A strict-correlation bound on the ground state of two electrons hopping on 8 sites of a triangular lattice

A finite lattice model has two spin-polarized electrons, at most one per site. Along two unit vectors at 60°, the sites are A (1,0), B (2,0), C (1,1), D (2,1), E (3,1), F (0,2), G (1,2), H (2,2):

  A B
   C D E
  F G H

The softened Coulomb pair energy 500/√(r² + 9) is rounded to w = 158, 144, 139, 125 at squared distances r² = 1, 3, 4, 7. A trap 8r² around D gives the rounded site energies v = A 24, B 8, C 8, D 0, E 8, F 24, G 8, H 8. With n_i counting the particles on site i, the Hamiltonian is Ĥ = T + Σ v_i n_i + W, where W is the total repulsion and T hops with amplitude −t = −50 along the bonds AB, AC, BC, BD, CD, CF, CG, DE, DG, DH, EH, FG, GH. E₀ is its lowest eigenvalue.

Bounds are rounded outwards (lower ones down, upper ones up). Gaps come from the printed numbers.

The pair energies are
    B   C   D   E   F   G   H
A 158 158 144 125 144 139 125
B     158 158 144 139 144 139
C         158 139 158 158 144
D             158 144 158 158
E                 125 144 158
F                     158 139
G                         158

Upper bounds. Without hopping, a best configuration (list of occupied sites) is BH, with repulsion 139 and site energy 16, so E₀ ≤ 155. A trial vector from diagonalizing 28 states gives E₀ ≤ −97.903, with ⟨n⟩ = A 0.23, B 0.24, C 0.36, D 0.28, E 0.28, F 0.08, G 0.18, H 0.36 (rounding makes them total 2.01). Gaps are relative to the 252.903 that hopping gains.

Lower bounds. For any potential u, Ĥ = (T + Σ (v_i + u_i) n_i) + (W − Σ u_i n_i). The first part describes free fermions, and is at least the sum of its lowest filled levels, which are rounded down here. The second is classical, and is at least its minimum over the 28 configurations.
1. Take u = 0. The filled levels sum to −172.774 − 70.025 = −242.799. The classical minimum is 125, at AE (tied with AH and EF). So E₀ ≥ −117.799 (gap 7.9%).
2. Take u = −v, which leaves bare hopping. The filled levels sum to −180.395 − 80.902 = −261.297. The classical minimum is 139 + 16 = 155, at BH (tied with CE). So E₀ ≥ −106.297 (gap 3.3%).
3. Take the mean field of the trial occupations, Σ_{j≠i} w_ij ⟨n_j⟩, rounded and shifted: u = (10, 23, 8, 27, 8, 35, 35, 0). The filled levels sum to −153.587 − 60.339 = −213.926. The classical minimum is 139 − 58 = 81, at BF. So E₀ ≥ −132.926 (gap 14%).
4. Maximize over u, which is Kohn–Sham theory with the strictly correlated functional, and round: u = (0, 14, 14, 28, 9, 0, 14, 9). The filled levels sum to −157.543 − 60.505 = −218.048. The classical minimum is 144 − 28 = 116, at AD (tied with 10 others). So E₀ ≥ −102.048 (gap 1.6%).

Before u is rounded, mixtures of the free ground states and of the classical minima share one density, A 0.23, B 0.23, C 0.36, D 0.27, E 0.27, F 0.08, G 0.19, H 0.36 (uncertified; rounding makes them total 1.99). The determinant of the filled levels is itself a trial state, with energy at most −97.6. The gap of 4.145 has two sources: the trial vector lies 0.224 above step 4's sum of levels and 3.921 above its classical minimum. Eight of the vector's likeliest configurations are
configuration | repulsion W | Σu | W − Σu above its minimum | probability
CH | 144 | 23 | 5 | 0.127
CE | 139 | 23 | 0 | 0.097
BH | 139 | 23 | 0 | 0.083
CD | 158 | 42 | 0 | 0.078
AH | 125 | 9 | 0 | 0.065
AD | 144 | 28 | 0 | 0.064
BD | 158 | 42 | 0 | 0.060
BE | 144 | 23 | 5 | 0.057

Changing the hopping, with u optimized anew and each gap relative to that hopping's gain:
t | E₀ ≥, with u = 0 | E₀ ≥, best u | E₀ ≤ | gap
3 | 123.7 | 142.14 | 144.72 | 25%
10 | 89.7 | 106.50 | 109.99 | 7.8%
30 | −13.6 | 2.38 | 6.39 | 2.7%
50 | −117.8 | −102.048 | −97.903 | 1.6%
100 | −378.9 | −363.28 | −359.00 | 0.83%
300 | −1423.9 | −1408.41 | −1404.04 | 0.28%